Bounds on the magnetization curve of the spin-1/2 Heisenberg antiferromagnet on a modulated face-centred cubic lattice, J = (1, 1/3, 1, 2/3)

Spins 1/2 sit on an infinite face-centred cubic lattice with a periodic pattern of couplings. Its 3D cell has four sites (A1 to A4), and A2(0,−1,0) is A2 shifted by (0,−1,0) cells. Each cell's 24 bonds form four classes of equivalent bonds:
class 1, J₁ = 1: A1–A2, A1–A2(0,−1,0), A3–A4(0,0,−1), A3–A4(−1,0,−1) (making chains)
class 2, J₂ = 1/3: A1–A3, A1–A3(−1,0,0), A1–A3(0,0,1), A1–A3(0,−1,1), A2–A4, A2–A4(−1,0,0), A2–A4(−1,0,−1), A2–A4(−1,1,−1) (making separate nets)
class 3, J₃ = 1: A1–A2(0,−1,1), A1–A2(1,−1,1), A3–A4, A3–A4(0,−1,0) (making chains)
class 4, J₄ = 2/3: A1–A4, A1–A4(−1,0,0), A1–A4(0,−1,0), A1–A4(−1,−1,0), A2–A3, A2–A3(−1,0,0), A2–A3(0,1,0), A2–A3(−1,1,0) (making sheets)
At these couplings classes 1 and 3 are also equivalent to each other, but only symmetries that keep each class are used.
H = Σ J Sᵢ·Sⱼ − h Σ Sᶻᵢ counts each bond once, with ħ = 1. Bound the ground-state energy per site e at every h ≥ 0, and the field h* at which all spins become polarized.

Decimal bounds and ranges are rounded outwards (lower ends down, upper ends up). Gaps and the trial energy's size come from the rounded bounds.

Let c₁, c₂, c₃, c₄ be the mean of ⟨S·S⟩ over each class, and m that of ⟨Sᶻ⟩. Then e = c₁ + (2/3)c₂ + c₃ + (4/3)c₄ − hm. A piece with total spin T has Tᶻ ≤ T, so any rising line under its levels, plotted against T, is an operator inequality in Tᶻ. Averaged over the piece's symmetry copies, it holds for these means in any state. S₁, S₂, … are a piece's spins as listed, and a sum of spins shares its letter with its quantum number.

The bond A1–A2 has levels −3/4, 1/4 at T = 0, 1, so c₁ ≥ max[−3/4, 2m − 3/4].
The bond A1–A3 likewise gives c₂ ≥ max[−3/4, 2m − 3/4].
The bond A1–A2(0,−1,1) likewise gives c₃ ≥ max[−3/4, 2m − 3/4].
The bond A1–A4 likewise gives c₄ ≥ max[−3/4, 2m − 3/4].
(a) On the tetrahedron {A1, A2, A3, A4}, T = S₁+S₂+S₃+S₄ gives S₁·S₂ + S₁·S₃ + S₁·S₄ + S₂·S₃ + S₂·S₄ + S₃·S₄ = (1/2)T(T+1) − 3/2. Its lowest level for each T is −3/2, −1/2, 3/2 at T = 0, 1, 2, and Tᶻ averages to 4m. So
  c₁ + 2c₂ + c₃ + 2c₄ ≥ max[−3/2, 4m − 3/2, 8m − 5/2].
(b) On the four-arm star {A1, A2, A2(0,−1,0), A2(0,−1,1), A2(1,−1,1)}, K = S₂+S₃+S₄+S₅ and T = S₁+K give S₁·K = (1/2)T(T+1) − (1/2)K(K+1) − 3/8. Its lowest level for each T is −1, −3/2, 1 at T = 1/2, 3/2, 5/2, and Tᶻ averages to 5m. So
  2c₁ + 2c₃ ≥ max[−3/2, (25/2)m − 21/4].
(c) On the eight-arm star {A1, A2, A4, A2(0,−1,0), A4(−1,0,0), A4(0,−1,0), A2(0,−1,1), A4(−1,−1,0), A2(1,−1,1)}, K = S₂+…+S₉ and T = S₁+K give S₁·K = (1/2)T(T+1) − (1/2)K(K+1) − 3/8. Its lowest level for each T is −1, −3/2, −2, −5/2, 2 at T = 1/2, 3/2, 5/2, 7/2, 9/2, and Tᶻ averages to 9m. So
  2c₁ + 2c₃ + 4c₄ ≥ max[−5/2, (81/2)m − 73/4].

Minimizing e under these, with c₁ ≤ 1/4, c₂ ≤ 1/4, c₃ ≤ 1/4, c₄ ≤ 1/4 and |m| ≤ 1/2, gives a broken line:
h | optimal c₁, c₂, c₃, c₄ | optimal m | e ≥
0 to 4/3 | 0, −1/8, −3/4, −1/4 | 0 | −7/6
4/3 to 4 | −3/8, 1/4, −3/8, −1/4 | 3/16 | −11/12 − (3/16)h
4 to 20/3 | −1/4, 1/4, −1/4, −1/4 | 1/4 | −2/3 − (1/4)h
above 20/3 | 1/4, 1/4, 1/4, 1/4 | 1/2 | 1 − (1/2)h
As e is concave in h, and its slope is at least −1/2, only the corners need proof, each by a positive combination of the inequalities:
  h = 0: e = (1/3)(c₁ + 2c₂ + c₃ + 2c₄) + (1/3)(c₁ + c₃) + (1/3)(c₁ + c₃ + 2c₄) ≥ −1/2 − 1/4 − 5/12 = −7/6
  h = 4/3: e = (1/3)(c₁ + 2c₂ + c₃ + 2c₄ − 4m) + (1/3)(c₁ + c₃) + (1/3)(c₁ + c₃ + 2c₄) ≥ −1/2 − 1/4 − 5/12 = −7/6
  h = 4: e = (1/3)(c₁ − 2m) + (2/3)(−c₂) + (1/3)(c₃ − 2m) + (2/3)(c₁ + 2c₂ + c₃ + 2c₄ − 4m) ≥ −1/4 − 1/6 − 1/4 − 1 = −5/3
  h = 20/3: e = (2/3)(c₁ − 2m) + (2/3)(c₃ − 2m) + (2/3)(c₄ − 2m) + (1/3)(c₁ + 2c₂ + c₃ + 2c₄ − 8m) ≥ −1/2 − 1/2 − 1/2 − 5/6 = −7/3

Trial states give upper bounds. In the cone state the spins have azimuth 0° at A1, 180° at A2, 0° at A3, 180° at A4 in every cell, and one polar angle θ. So e ≤ −(2/3) sin²θ + cos²θ − (1/2)h cos θ, which is least at cos θ = (3/20)h, up to 1.
State 1 has A1 and A3 down and the rest up: c₁ = −1/4, c₂ = 1/4, c₃ = −1/4, c₄ = −1/4 and m = 0, so e ≤ −2/3.
State 2 has all spins up: c₁ = 1/4, c₂ = 1/4, c₃ = 1/4, c₄ = 1/4 and m = 1/2, so e ≤ 1 − (1/2)h.

The pieces are added one at a time below. Gaps are relative to 0.666, the size of the trial energy at h = 0. The last column is what the inequalities allow once e is at most the trial energy, before that is rounded.
h | e ≥ from bonds | with (a) | with (b) | with (c) | e ≤ | gap | m over its saturated value
0 | −3.000 | −1.667 | −1.417 | −1.167 | −0.666 (state 1) | 75% | ≤ 0.50
1 | −3.000 | −1.667 | −1.417 | −1.167 | −0.704 (cone) | 70% | ≤ 0.58
2 | −3.000 | −1.667 | −1.417 | −1.292 | −0.816 (cone) | 71% | ≤ 0.65
3 | −3.000 | −1.667 | −1.480 | −1.480 | −1.004 (cone) | 71% | ≤ 0.73
4 | −3.000 | −1.667 | −1.667 | −1.667 | −1.266 (cone) | 60% | 0.07 to 0.80
5 | −3.000 | −1.917 | −1.917 | −1.917 | −1.604 (cone) | 47% | 0.23 to 0.88
6 | −3.000 | −2.167 | −2.167 | −2.167 | −2.016 (cone) | 23% | 0.36 to 0.95

Above h = 20/3 the lower bound equals the polarized state's energy, so h* ≤ 20/3 < 6.667. The cone is lower than that state up to h = 20/3. So h* = 20/3 exactly.